Ground-state energy of a 1:1 mixture of vortices with Z = 1 and 2 in 2 dimensions

Classical vortices of the species P and Q, with charges Z = 1 and 2, fill a plane in the proportions 1:1. The pair energy is −Z_i Z_j ln r. A rigid background of charge density −1 neutralizes them, so a formula unit takes the area 3. Bound E₀, the infimum of the energy per formula unit PQ over all periodic arrangements, with any cell.

Bounds are rounded outwards (lower ones down, upper ones up). Gaps and other differences come from the printed bounds.

Spread each charge over a disc of radius a. That can only lower the repulsions, and the smeared system's field energy is nonnegative. Undoing the self-energy and the change in the background's attraction leaves (Z²/2)(ln a − 1/4) − πZa²/4 per particle (Onsager, Lieb and Narnhofer). With one radius for all, the best area is ΣZ²/ΣZ = 5/3, so a = 0.7284 and E₀ ≥ −2.6674 (bounds use the unrounded a). It's better to let each cover just the background that it neutralizes, which gives Z²(½ ln a − 3/8):
species | a | bound per particle | number
P | 0.56419 | −0.6611825 | 1
Q | 0.79788 | −1.9515828 | 1
The sum is E₀ ≥ −2.61277.

Neutral crystals can coexist as thick slabs, and their energies add. The table gives Ewald energies per particle. It has the pure crystals and the best compounds tried (overall or for this composition), whose free parameters are tuned within a range.
formula | structure type | if unmixed | change | value, at most
P | triangular | – | – | −0.6605587
Q | triangular | – | – | −1.9490876
PQ | checkerboard | −1.3048232 | 0.0067 | −1.2981070
PQ | alternating rows (b/a = 1.3) | −1.3048232 | 0.0079 | −1.2968800
PQ | honeycomb | −1.3048232 | 0.065 | −1.2394171
PQ₂ | double rows (b/a = 4.14) | −1.5195780 | 0.0049 | −1.5146460
P₂Q | double rows (b/a = 2.8) | −1.0900683 | 0.0040 | −1.0860565
P₂Q | centred honeycomb | −1.0900683 | 0.0043 | −1.0857253
P₄Q | squares in squares | −0.9182645 | 0.0016 | −0.9167089
The lowest combination with the right composition is P + Q, with E ≤ −2.609646. This state is 0.003124 above the better smearing bound. Overlaps account (from unrounded values) for 2.5% (P–P) and 10.1% (Q–Q), and field energy for the rest.

More generally, replace each pair energy by a smooth h_ij(r) that is no larger. If the matrix of Fourier transforms ĥ_ij(k) is positive semidefinite, the sum of h over all pairs and self-pairs is a sum of squares over k, so keeping k = 0 alone gives E₀ ≥ [Σ n_i n_j ∫(h_ij − v_ij)/3 − Σ n_i h_ii(0)]/2, where n = 1, 1 and v_ij is the true pair energy. A semidefinite program takes h_ij as a Gaussian-smoothed pair energy plus a polynomial in r² times a Gaussian, and interval arithmetic verifies it. Its dual is the relaxed optimum, a set of neighbour shells (uncertified, and counted only above 0.02 neighbours) that no crystal need have. The uniform discs aren't among these functions, which is why a low degree can do worse. The table has the nearest shell of each kind of pair. Gaps are relative to ΣZ² = 5, the coupling of a formula unit.
method | P around P | Q around P | Q around Q | lower bound | gap | seconds (per Gaussian width)
one radius | – | – | – | −2.6674 | 1.2% | –
own radii | – | – | – | −2.61277 | 0.062% | –
degree 3 | 3.94 at 1.12 | 2.53 at 1.33 | 4.42 at 1.54 | −2.61853 | 0.18% | 0.4
degree 7 | 2.31 at 1.07 | 3.16 at 1.30 | 3.58 at 1.53 | −2.61103 | 0.028% | 0.8
degree 15 | 1.74 at 1.07 | 3.56 at 1.30 | 3.18 at 1.53 | −2.610190 | 0.011% | 1.2
degree 25 | 1.68 at 1.07 | 3.6 at 1.30 | 3.14 at 1.53 | −2.610159 | 0.010% | 3.2
So −2.610159 ≤ E₀ ≤ −2.609646. For comparison, P has 6 P around P at 1.07; Q has 6 Q around Q at 1.52.

Do the species mix? For one species with Z = 1 at density 1, the same method proves an energy ε of at least −0.6605588 per particle. By scaling, a fully separated state, whatever its crystals, has E ≥ Σ n Z²(ε + ¼ ln Z) ≥ −2.609647, and the pure crystals above give E ≤ −2.609646. No trial state here is below −2.609647, so the bounds only show that mixing saves at most 0.000513 per formula unit.